Ten quantum particles joined as a tree with five leaves: bounds from springs

Ten distinguishable particles of mass 1 move in the three-dimensional continuum at zero total momentum. They are bonded along 1–2, 1–3, 1–5, 2–7, 2–10, 3–4, 5–6, 7–8, 7–9, and H = Σpᵢ²/2mᵢ + Σ_bonds v(r), with ħ = 1. Bound the ground-state energy E for v = √r and v = r⁴.

Bounds are rounded outwards (lower ones down, upper ones up), and the constants in their formulas in the safe direction. Percentages come from the printed numbers.

If the kinetic energy is at least Σap², with each p conjugate to its bond, then E is at least the sum of the lowest levels e(a) of ap² + v. The naive split divides each particle's 1/2m equally among its bonds. Any springs kr²/2 on the bonds give a split that wastes nothing: if their ground state has ⟨r²⟩ = (3/2)D on a bond, then a = kD²/2 and p = Σₗ⟨rₗ·r⟩pₗ/⟨r²⟩ (optimized Hall–Post). In the tables D, a and e are rounded down in turn, and sums count each bond of a row. For k = 1 the normal modes' z = ω² solve (z − 1)(z² − 3z + 1)(z⁶ − 14z⁵ + 73z⁴ − 175z³ + 192z² − 83z + 10) = 0, and are 0.192, 0.382, 0.605, 1, 1.62, 2.62, 2.76, 3.94, 4.88, so Σω = ΣD ≈ 11.58.
bonds | naive a | D | a
1–2 | 1/6 + 1/6 = 1/3 | 1.19174 | 0.71012
1–3, 1–5 | 1/6 + 1/4 = 5/12 | 1.25067 | 0.78208
2–7 | 1/6 + 1/6 = 1/3 | 1.20497 | 0.72597
2–10 | 1/6 + 1/2 = 2/3 | 1.32187 | 0.87367
3–4, 5–6 | 1/4 + 1/2 = 3/4 | 1.35448 | 0.91730
7–8, 7–9 | 1/6 + 1/2 = 2/3 | 1.32615 | 0.87933

For v = √r, scaling gives e(a) ≥ 1.83339 a^(1/5). The best springs obey k ∝ 1/D^(3/4), solved by iteration (0.09 s) and rounded.
bond | naive e | e at k = 1 | tuned k | D | a | e
1–2 | 1.471 | 1.71206 | 1 | 1.19818 | 0.71781 | 1.71576
1–3 (×2) | 1.538 | 1.74544 | 0.95 | 1.28471 | 0.78397 | 1.74628
2–7 | 1.471 | 1.71964 | 0.99 | 1.21817 | 0.73454 | 1.72368
2–10 | 1.690 | 1.78453 | 0.89 | 1.39588 | 0.86707 | 1.78182
3–4 (×2) | 1.730 | 1.80200 | 0.87 | 1.44866 | 0.91289 | 1.80027
7–8 (×2) | 1.690 | 1.78683 | 0.89 | 1.40281 | 0.87570 | 1.78536
Summing over bonds gives E ≥ 14.548 (naive), 15.88477 (k = 1) and 15.88508 (tuned k). Parabolas α + 0.163 kr²/2 that touch v lie above it, so envelope theory gives Σα + (3/2)Σω ≤ 10.082 + 16.658 × √0.163, and E ≤ 16.808. A Gaussian with variances sD has ⟨H⟩ ≤ 4.1645/s + 11.943 s^(1/4), so E ≤ 15.957 at s = 1.3. Write it as exp(−ρ²/4s). Any function of this hyperradius ρ sees at most −0.61697∇² + 5.2761 √ρ in 27 dimensions, the operator that reproduces those terms, so E ≤ 15.947. On a tree, a product of two-body ground states has no cross terms, so E ≤ 9 e(1) ≤ 16.501, as e(1) ≤ 1.8334.
Thus 15.88508 ≤ E ≤ 15.947. Relative to the best upper bound, the three splits fall short by 8.8%, 0.39% and 0.39%, and the envelope misses by 5.4%. Tuning the springs closes under 1% of the gap left at k = 1.

For v = r⁴, scaling gives e(a) ≥ 3.79967 a^(2/3). The best springs obey k ∝ D, solved by iteration (0.1 s) and rounded.
bond | naive e | e at k = 1 | tuned k | D | a | e
1–2 | 1.826 | 3.02436 | 0.92 | 1.23867 | 0.70577 | 3.01199
1–3 (×2) | 2.119 | 3.22537 | 0.95 | 1.28232 | 0.78106 | 3.22256
2–7 | 1.826 | 3.06919 | 0.92 | 1.25109 | 0.72000 | 3.05234
2–10 | 2.899 | 3.47251 | 0.98 | 1.33807 | 0.87731 | 3.48215
3–4 (×2) | 3.136 | 3.58718 | 1 | 1.35633 | 0.91981 | 3.59372
7–8 (×2) | 2.899 | 3.48749 | 0.99 | 1.33466 | 0.88175 | 3.49389
Summing over bonds gives E ≥ 22.859 (naive), 30.16614 (k = 1) and 30.16682 (tuned k). Parabolas α + 4.04 kr²/2 that touch v lie below it, so envelope theory gives Σα + (3/2)Σω ≥ −8.588 + 17.090 × √4.04, and E ≥ 25.762. A Gaussian with variances sD has ⟨H⟩ ≤ 4.2727/s + 231.31 s², so E ≤ 30.547 at s = 0.21. Functions of its hyperradius see at most −0.63300∇² + 0.29542 ρ⁴ in 27 dimensions, so E ≤ 30.478. On a tree, a product of two-body ground states has no cross terms, so E ≤ 9 e(1) ≤ 34.198, as e(1) ≤ 3.79968.
Thus 30.16682 ≤ E ≤ 30.478. Relative to the best upper bound, the three splits fall short by 25%, 1.0% and 1.0%, and the envelope misses by 15%. Tuning the springs closes under 1% of the gap left at k = 1.